Order of two Bloch levels at Γ in a rectangular lattice with plane group p2gg

A particle in the infinite continuum has H = −∇² + V, with

V = −2 C₁ + 1.5 C₂
C₁ = sin x sin 2y
C₂ = cos x cos 3y

The coordinates are the phases bᵢ·r of the cell's reciprocal basis, so ∇² = ∂x² + 0.5∂y², with energies in units of ħ²b₁²/2m. Reciprocal vectors G = (h, j) have integer entries, and |G|² = h² + 0.5j².

At Bloch vector k = (0, 0), sector A is odd under (x, y) → (−x + π, y + π) and (x + π, −y + π). Sector B is odd under (−x + π, y + π) and (−x, −y). Bound their lowest levels, E_A and E_B, and Δ = E_B − E_A.

Bounds are rounded outwards (lower ones down, upper ones up). Percentages, and bounds on Δ for this V, come from the printed numbers.

Term by term V ≥ −(2×1 + 1.5×1) = −3.5, and subdividing the cell proves V ≥ v = −2.38.

Sector A has symmetrized waves of kinetic energy 0.5, 1, 1.5, …, of which ten are needed.

function | kinetic energy t | mean square
f₁ = cos y | 0.5 | 1/2
f₂ = sin x sin y | 1.5 | 1/4
f₃ = cos x cos 2y | 3 | 1/4
f₄ = cos 2x cos y | 4.5 | 1/4
f₅ = cos 3y | 4.5 | 1/2
f₆ = sin x sin 3y | 5.5 | 1/4
f₇ = sin 2x sin 2y | 6 | 1/4
f₈ = cos 2x cos 3y | 8.5 | 1/4
f₉ = cos x cos 4y | 9 | 1/4
f₁₀ = sin 2x sin 4y | 12 | 1/4

C₁f₁ = (1/2) f₂ + (1/2) f₆
C₂f₁ = (1/2) f₃ + (1/2) f₉
Vf₁ = −f₂ + 0.75 f₃ − f₆ + 0.75 f₉
C₁f₂ = (1/4) f₁ − (1/4) f₄ − (1/4) f₅ + (1/4) f₈
C₂f₂ = −(1/4) f₇ + (1/4) f₁₀
Vf₂ = −0.5 f₁ + 0.5 f₄ + 0.5 f₅ − 0.375 f₇ − 0.5 f₈ + 0.375 f₁₀

So f₁ has energy θ = 0.5, and squared couplings (after normalization) w₂ = 1²/2 = 0.5, w₃ = 0.75²/2 = 0.28125, w₆ = 1²/2 = 0.5 and w₉ = 0.75²/2 = 0.28125. Orthogonal to f₁ and f₂, H ≥ t + v ≥ 1 − 2.38 = −1.38. So E = −1.39 is a lower bound if the Schur complement of H − E on f₁ and f₂ is nonnegative. Each other function lowers that by at most the product of its couplings over t + v − E, which leaves 1/2 × [[a, b], [b, c]], with
a = 1.89 − 0.28125/2.01 − 0.5/4.51 − 0.28125/8.01 ≥ 1.604
c = 1.445 − 0.375/3.51 − 0.0703125/5.01 − 0.125/7.51 − 0.0703125/11.01 ≥ 1.301
b = −0.5
As a > 0 and ac ≥ b², E_A ≥ −1.39. From above, f₁ + u f₂ has energy (0.5 − u + 0.75 u²)/(1 + 0.5 u²), and u = 0.73 gives E_A ≤ 0.14.

Sector B starts at t = 0.5, 1.5, 3, …, of which ten are needed.

function | t | mean square
g₁ = sin y | 0.5 | 1/2
g₂ = sin x cos y | 1.5 | 1/4
g₃ = cos x sin 2y | 3 | 1/4
g₄ = cos 2x sin y | 4.5 | 1/4
g₅ = sin 3y | 4.5 | 1/2
g₆ = sin x cos 3y | 5.5 | 1/4
g₇ = sin 2x cos 2y | 6 | 1/4
g₈ = cos 2x sin 3y | 8.5 | 1/4
g₉ = cos x sin 4y | 9 | 1/4
g₁₀ = sin 2x cos 4y | 12 | 1/4

C₁g₁ = (1/2) g₂ − (1/2) g₆
C₂g₁ = −(1/2) g₃ + (1/2) g₉
Vg₁ = −g₂ − 0.75 g₃ + g₆ + 0.75 g₉
C₁g₂ = (1/4) g₁ − (1/4) g₄ + (1/4) g₅ − (1/4) g₈
C₂g₂ = (1/4) g₇ + (1/4) g₁₀
Vg₂ = −0.5 g₁ + 0.5 g₄ − 0.5 g₅ + 0.375 g₇ + 0.5 g₈ + 0.375 g₁₀

Here θ = 0.5, and w₂ = 1²/2 = 0.5, w₃ = 0.75²/2 = 0.28125, w₆ = 1²/2 = 0.5 and w₉ = 0.75²/2 = 0.28125. Keeping g₁ and g₂, with E = −0.34 below 3 − 2.38:
a = 0.84 − 0.28125/0.96 − 0.5/3.46 − 0.28125/6.96 ≥ 0.362
c = 0.92 − 0.375/2.46 − 0.0703125/3.96 − 0.125/6.46 − 0.0703125/9.96 ≥ 0.723
b = −0.5
As a > 0 and ac ≥ b², E_B ≥ −0.34. From above, g₁ + u g₂ has energy (0.5 − u + 0.75 u²)/(1 + 0.5 u²), and u = 0.73 gives E_B ≤ 0.14.

So far −0.48 ≤ Δ ≤ 1.53, which leaves the order open. Now let P project on a sector's n functions of least kinetic energy, listed above or not. Ritz's upper bound ignores the rest. Schur's lower bound keeps the couplings to them, but lowers V to −2.38 among them. Aronszajn's lowers W = V + 2.38 ≥ 0 to WP(PWP)⁻¹PW, and also bounds the second level, which Temple's inequality needs.

sector | n | Ritz (upper) | Schur | Aronszajn | Temple | (upper − best lower)/splitting | time
A | 1 | 0.50 | −1.39 | −1.39 | no bound | 5.2×10⁴% | 3 ms
A | 3 | 0.14 | −0.34 | −0.26 | −2.86 | 1.1×10⁴% | 3 ms
A | 7 | −0.047 | −0.104 | −0.100 | −0.565 | 1461% | 3 ms
A | 17 | −0.0887 | −0.0902 | −0.0902 | −0.1167 | 41% | 4 ms
A | 38 | −0.0899786 | −0.0899800 | −0.0899800 | −0.0900368 | 0.039% | 6 ms
A | 84 | −0.08997987 | −0.08997988 | −0.08997988 | −0.08997988 | 0.00028% | 12 ms
B | 1 | 0.50 | −1.24 | −1.02 | no bound | 4.2×10⁴% | 3 ms
B | 3 | 0.06 | −0.18 | −0.15 | −0.74 | 5790% | 3 ms
B | 7 | −0.051 | −0.107 | −0.104 | −0.296 | 1461% | 3 ms
B | 16 | −0.09314 | −0.09366 | −0.09365 | −0.09930 | 14% | 3 ms
B | 36 | −0.0936042 | −0.0936067 | −0.0936067 | −0.0936537 | 0.069% | 5 ms
B | 80 | −0.09360652 | −0.09360653 | −0.09360653 | −0.09360653 | 0.00028% | 10 ms

Hence −0.00362666 ≤ Δ ≤ −0.00362664, and B is lower. Among all the levels at this k (uncertified), E_A is band 3 and E_B is band 2.

First-order perturbation theory gives Δ = 0, missing the splitting. Second order gives 0.5 − 0.5/1 − 0.28125/2.5 − 0.5/5 − 0.28125/8.5 ≈ −0.2456 for A, which is provably too low, by about 4291% of |Δ|. For B it gives 0.5 − 0.5/1 − 0.28125/2.5 − 0.5/5 − 0.28125/8.5 ≈ −0.2456, which is provably too low, by about 4191% of |Δ|.

With λV in place of V, second order predicts Δ ≈ 0 at every λ.

λ | certified Δ
−1 | [−0.00363, −0.00362]
0.25 | [−0.000057, −0.000056]
0.5 | [−0.000615, −0.000614]
1 | [−0.00363, −0.00362]
2 | [−0.00866, −0.00865]
4 | [−0.00681, −0.00680]